A moment bootstrap for the attractive Hubbard model on the square lattice of coupled ladders at n = 1

Spin-½ electrons move on an infinite two-dimensional lattice with sites A and B in each cell. Each cell's bonds, with the far end's cell offset in brackets, are of three types:
  α (in ladders): A–B, with t = 1
  β (in ladders): A–A(0,1), B–B(0,1), with t = 1
  γ (between ladders): B–A(1,0), with t = 0.3
Each site has four bonds.

  H = −Σ_bonds t T_ij + Σ_sites (U/2) q_i²,

with T_ij = Σ_σ (c†_iσ c_jσ + h.c.) and q_i = n_i − 1. Here U = −4. There is n = 1 electron per site, and e is the ground-state energy per site. Which families of operators raise the lower bound on e most?

Bounds on e are rounded outwards (lower ones down, upper ones up). Gaps and percentages come from the rounded bounds.

For any operators O_a, the matrix ⟨O_a† O_b⟩ is positive semidefinite. The expectation values (moments) of a ground state averaged over the symmetries of H, particle–hole included, obey this. So the least energy of all symmetric moments that do, and that have the given density, is a lower bound, which a sum of squares certifies. Sites are named by position, so B10 is site B of cell (1,0). The equation of motion
  [c↑(A11), H] = −0.3 c↑(B01) − [c↑(A10) + c↑(B11) + c↑(A12)] − 4(n↓(A11) − ½) c↑(A11)
suggests which O to try.

Positive density matrices on single bonds, kept throughout, give e ≥ −4.4482. At that optimum the amplitudes g = ⟨c†_i↑ c_j↑⟩ around a site have Σg² = 4 × 0.4785² ≈ 0.916, above Pauli's limit ⟨n↑⟩(1 − ⟨n↑⟩) = 0.500 × 0.500 ≈ 0.250. Operators are taken from windows: those of radius 0 to 4, counted in bonds, around the site A00 hold 1, 5, 13, 25 and 41 sites. Taking as O every c_i and c†_i in the largest window gives −3.3363. That optimum has Σg² = 3 × 0.232² + 0.100² ≈ 0.171. The site is empty, spin up, spin down or doubly occupied with probabilities 0.4715, 0.0285, 0.0285 and 0.4715, for which Cauchy–Schwarz allows 0.0285(√0.4715 + √0.4715)² ≈ 0.054, so no state has these moments. Adding b_iσ = (2n_i,−σ − 1)c_iσ gives −2.8654. With windows of radius 0, 1, 2, 3 and 4 this bound is −4.4482, −3.0224, −2.8881, −2.8690 and −2.8654.

Upper bounds come from trial states. Uncorrelated sites, filled at random so as to minimize just the on-site terms, have energy −2. A BCS state (on-site pair amplitudes up to 0.37) gives e ≤ −2.6468. Separate strips holding 3/4 of the bonds, in matrix-product states of bond dimension 120, give e ≤ −2.7077. A gap is the distance from a lower bound to −2.7077, relative to the energy −2 + 2.7077 = 0.7077 gained over the uncorrelated sites.

Each round now tries every remaining family and keeps the best. One-site operators fill the window of radius 2, and the others that of radius 1, which has 4 bonds. Here a pair i, j is a bond; a triple i, j, k is any three connected sites; l is two bonds from i; S is the spin. Adjoints and all spin components are included. The 3-site ρ is the density matrix of the sites A00 B00 A01, A00 A01 A02, B00 B01 A10 and A00 B00 A10. A ground state also has ⟨[H, O]⟩ = 0, which is tried for number-conserving O of low degree whose equation needs no new moments. Each entry is the rise of the rounded lower bound, in percent of the distance 0.1577 from −2.8654 to the upper bound, and 0 stands for anything under 0.05.
family | new moments at first | round 1 | round 2 | round 3 | round 4 | round 5 | round 6
{n_i, n_i², S_i, c†_i c_j} | 81 | 0 | 0 | 0 | 0.5 | 0 | 0
{c_i c_i, c_i c_j} | 25 | 0 | 0 | 0 | 0 | 0.3 | 0
q_i c_j | 112 | 8.7 | 3.4 | 1.9 | kept | kept | kept
S_i c_j | 112 | 7.9 | 5.7 | kept | kept | kept | kept
c†_i c_j c_j | 109 | 3.1 | 0.4 | 0.8 | 17.6 | kept | kept
S_i S_j | 8 | 0 | 0 | 0 | 0 | 0 | 0
S_i b_j | 112 | 8.7 | kept | kept | kept | kept | kept
c†_i c_j c_k | 727 | 0.9 | 0 | 1.0 | 7.0 | 4.2 | kept
c†_i c_l | 36 | 0 | 0 | 0 | 0 | 0.6 | 0
3-site ρ | 140 | 0 | 0.3 | 1.8 | 1.6 | 2.0 | 0.2
⟨[H, O]⟩ = 0 | 0 | 0 | 0.1 | 0.1 | 0 | 2.0 | 2.3
Once q_i c_j is in, the gain from c†_i c_j c_j grows from 0.8% to 17.6%. Once q_i c_j is in, the gain from c†_i c_j c_k grows from 1.0% to 7.0%.

In the ladder each row adds to those above it. The last columns are some uncertified means at one optimum. Sums and limits use their unrounded values.
added | moments | largest matrix | seconds for this solve alone | lower bound | gap | q_i² | T_ij on α | T_ij on β | T_ij on γ | S_i·S_j on γ | Σg² | its Cauchy–Schwarz limit
bonds only | 19 | 4 | <0.1 | −4.4482 | 246% | 0.645 | 1.914 | 1.914 | 1.914 | −0.266 | 0.916 | 0.229
c_i | 46 | 41 | <0.1 | −3.3363 | 89% | 0.943 | 0.927 | 0.927 | 0.400 | −0.018 | 0.171 | 0.054
b_i | 117 | 82 | 0.1 | −2.8654 | 22% | 0.815 | 0.693 | 0.856 | 0.227 | −0.033 | 0.125 | 0.151
S_i b_j | 229 | 90 | 0.2 | −2.8517 | 20% | 0.804 | 0.692 | 0.862 | 0.241 | −0.008 | 0.126 | 0.158
S_i c_j | 334 | 98 | 0.2 | −2.8427 | 19% | 0.795 | 0.691 | 0.870 | 0.251 | −0.006 | 0.128 | 0.163
q_i c_j | 446 | 106 | 0.3 | −2.8397 | 19% | 0.796 | 0.687 | 0.867 | 0.247 | −0.005 | 0.127 | 0.162
c†_i c_j c_j | 558 | 114 | 0.5 | −2.8120 | 15% | 0.785 | 0.650 | 0.880 | 0.240 | −0.005 | 0.127 | 0.169
c†_i c_j c_k | 1280 | 150 | 2 | −2.8054 | 14% | 0.782 | 0.648 | 0.882 | 0.240 | −0.005 | 0.127 | 0.171
⟨[H, O]⟩ = 0 | 1280 | 150 | 2 | −2.8017 | 13% | 0.767 | 0.651 | 0.906 | 0.245 | −0.005 | 0.133 | 0.179
all the others at once | 1424 | 150 | 3 | −2.8010 | 13% | 0.766 | 0.653 | 0.905 | 0.248 | −0.005 | 0.133 | 0.179
A spin with four neighbours has Σ_j S_i·S_j ≥ −1.5. In the row 'c_i', a site holds a spin with probability 0.057, which allows −0.086, yet the sum is −0.146. The later rows respect this to 0.01.

From the bound −2.8017 after round 6, leaving out c_i costs 0.2095; b_i costs 0.0658; q_i c_j costs 0.0238; c†_i c_j c_j costs 0.0228; S_i c_j costs 0.0077; c†_i c_j c_k costs 0.0071; ⟨[H, O]⟩ = 0 costs 0.0037; S_i b_j costs 0.0014.

The gap 0.0933 of the best bound splits among the terms of H by the difference of their uncertified means:
term | coefficient per site | mean in the bound | in the best trial state | part of the gap
q_i² | −2 | 0.7662 | 0.7793 | −0.026
T_ij on α bonds | −0.5 | 0.6531 | 0.6202 | 0.016
T_ij on β bonds | −1 | 0.9049 | 0.8391 | 0.066
T_ij on γ bonds | −0.15 | 0.2477 | 0.0000 | 0.037

Result: −2.8010 ≤ e ≤ −2.7077, a gap of 13%. The best mean-field energy found, −2.6468, is too high by 0.0609 to 0.1542.